The zero-point energy of springs on a tree of five sites

Each site has a position x and a momentum p = −i∂/∂x. Enclose the lowest eigenvalue E₀ of
  (a) 2H = Σ pᵢ² + 2x₁² + 2x₂² + 2x₃² + 2x₄² + 2x₅² + 3(x₁ − x₂)² + 3(x₂ − x₃)² + 3(x₂ − x₄)² + 3(x₄ − x₅)²
  (b) 2H = Σ pᵢ² + 4x₁² + 4x₂² + 4x₃² + 4x₄² + 4x₅² + (x₁ − x₂)² + (x₂ − x₃)² + (x₂ − x₄)² + (x₄ − x₅)²
  (c) 2H = Σ pᵢ² + x₁² + x₂² + x₃² + x₄² + 4x₅² + 3(x₁ − x₂)² + 3(x₂ − x₃)² + (x₂ − x₄)² + (x₄ − x₅)²

Bounds are rounded outwards (lower ones down, upper ones up), and the rounded matrix W has its diagonal lowered where the proof needs it. Percentages come from the rounded numbers as printed.

(a) The potential is xᵀKx/2, with K = [[5, −3, 0, 0, 0], [−3, 11, −3, −3, 0], [0, −3, 5, 0, 0], [0, −3, 0, 8, −3], [0, 0, 0, −3, 5]]. Dropping the springs gives E₀ ≥ 5√2/2 ≥ 3.5355, and a product of Gaussians gives E₀ ≤ ½Σ√Kᵢᵢ = √2 + 3√5/2 + √11/2 ≤ 6.4267. The exact answer is ½ tr √K, so let W be a rounded, symmetric √K. With A = ∇ + Wx and R = K − W², 2H = A†·A + ΣWᵢᵢ + xᵀRx. If R is diagonally dominant then R ⪰ 0, and ½ tr W is a lower bound. The energy of the state exp(−xᵀWx/2) exceeds that by ¼ tr(RW⁻¹), which is at most (tr R)/(4w) if W ⪰ w > 0.

Keeping only the diagonal and the bonds, take W = [[1.9, −0.6, 0, 0, 0], [−0.6, 3, −0.6, −0.5, 0], [0, −0.6, 1.9, 0, 0], [0, −0.5, 0, 2.4, −0.6], [0, 0, 0, −0.6, 1.9]].
Then R = [[1.03, −0.06, −0.36, −0.3, 0], [−0.06, 1.03, −0.06, −0.3, −0.3], [−0.36, −0.06, 1.03, −0.3, 0], [−0.3, −0.3, −0.3, 1.63, −0.42], [0, −0.3, 0, −0.42, 1.03]], whose diagonal dominates by 0.31, 0.31, 0.31, 0.31, 0.31. So E₀ ≥ 5.55. Gershgorin's discs give w = 1.3, and E₀ ≤ 5.55 + 5.75/(4·1.3) = 3461/520 ≤ 6.6558, which does not improve on the earlier upper bound.

Take W = [[2.05, −0.6, −0.1, −0.05, 0], [−0.6, 3.1, −0.6, −0.55, −0.05], [−0.1, −0.6, 2.05, −0.05, 0], [−0.05, −0.55, −0.05, 2.6, −0.65], [0, −0.05, 0, −0.65, 2.05]].
Then R = [[0.425, 0.0025, 0.0475, −0.1025, −0.0625], [0.0025, 0.365, 0.0025, 0.0425, −0.1], [0.0475, 0.0025, 0.425, −0.1025, −0.0625], [−0.1025, 0.0425, −0.1025, 0.51, −0.005], [−0.0625, −0.1, −0.0625, −0.005, 0.3725]], whose diagonal dominates by 0.21, 0.2175, 0.21, 0.2575, 0.1425. So E₀ ≥ 5.925. Gershgorin's discs give w = 1.3, and E₀ ≤ 5.925 + 2.0975/(4·1.3) ≤ 6.3284.

Hence 5.925 ≤ E₀ ≤ 6.3284, a gap of 14% of the upper bound on what the springs add (6.3284 − 3.5355 = 2.7929). Numerically (uncertified) E₀ ≈ 6.1671, so the lower bound has 60% of the slack.

(b) Now K = [[5, −1, 0, 0, 0], [−1, 7, −1, −1, 0], [0, −1, 5, 0, 0], [0, −1, 0, 6, −1], [0, 0, 0, −1, 5]]. Without springs, E₀ ≥ 5, and a product of Gaussians gives E₀ ≤ ½Σ√Kᵢᵢ = 3√5/2 + √6/2 + √7/2 ≤ 5.9018.

Take W = [[2.2, −0.2, 0, 0, 0], [−0.2, 2.6, −0.2, −0.2, 0], [0, −0.2, 2.2, 0, 0], [0, −0.2, 0, 2.4, −0.2], [0, 0, 0, −0.2, 2.2]].
Then R = [[0.12, −0.04, −0.04, −0.04, 0], [−0.04, 0.12, −0.04, 0, −0.04], [−0.04, −0.04, 0.12, −0.04, 0], [−0.04, 0, −0.04, 0.16, −0.08], [0, −0.04, 0, −0.08, 0.12]], whose diagonal dominates by 0, 0, 0, 0, 0. So E₀ ≥ 5.8. Gershgorin's discs give w = 2, and E₀ ≤ 5.8 + 0.64/(4·2) = 5.88.

Hence 5.8 ≤ E₀ ≤ 5.88, a gap of 9.1% of the upper bound on what the springs add (5.88 − 5 = 0.88). Numerically E₀ ≈ 5.8662, so the lower bound has 83% of the slack.

(c) Now K = [[4, −3, 0, 0, 0], [−3, 8, −3, −1, 0], [0, −3, 4, 0, 0], [0, −1, 0, 3, −1], [0, 0, 0, −1, 5]]. Without springs, E₀ ≥ 3, and a product of Gaussians gives E₀ ≤ ½Σ√Kᵢᵢ = 2 + √2 + √3/2 + √5/2 ≤ 5.3983.

Keeping only the diagonal and the bonds, take W = [[1.6, −0.7, 0, 0, 0], [−0.7, 2.5, −0.7, −0.2, 0], [0, −0.7, 1.6, 0, 0], [0, −0.2, 0, 1.5, −0.3], [0, 0, 0, −0.3, 2.1]].
Then R = [[0.95, −0.13, −0.49, −0.14, 0], [−0.13, 0.73, −0.13, −0.2, −0.06], [−0.49, −0.13, 0.95, −0.14, 0], [−0.14, −0.2, −0.14, 0.62, 0.08], [0, −0.06, 0, 0.08, 0.5]], whose diagonal dominates by 0.19, 0.21, 0.19, 0.06, 0.36. So E₀ ≥ 4.65. Gershgorin's discs give w = 0.9, and E₀ ≤ 4.65 + 3.75/(4·0.9) = 683/120 ≤ 5.6917, which does not improve on the earlier upper bound.

Take W = [[1.82, −0.68, −0.12, −0.04, 0], [−0.68, 2.6, −0.68, −0.24, −0.02], [−0.12, −0.68, 1.82, −0.04, 0], [−0.04, −0.24, −0.04, 1.66, −0.26], [0, −0.02, 0, −0.26, 2.2]].
Then R = [[0.2092, −0.0856, −0.0272, −0.0288, −0.024], [−0.0856, 0.2572, −0.0856, −0.0372, 0.0336], [−0.0272, −0.0856, 0.2092, −0.0288, −0.024], [−0.0288, −0.0372, −0.0288, 0.116, −0.0012], [−0.024, 0.0336, −0.024, −0.0012, 0.092]], whose diagonal dominates by 0.0436, 0.0152, 0.0436, 0.02, 0.0092. So E₀ ≥ 5.05. Gershgorin's discs give w = 0.98, and E₀ ≤ 5.05 + 0.8836/(4·0.98) ≤ 5.2755.

Hence 5.05 ≤ E₀ ≤ 5.2755, a gap of 9.9% of the upper bound on what the springs add (5.2755 − 3 = 2.2755). Numerically E₀ ≈ 5.1540, so the upper bound has 54% of the slack.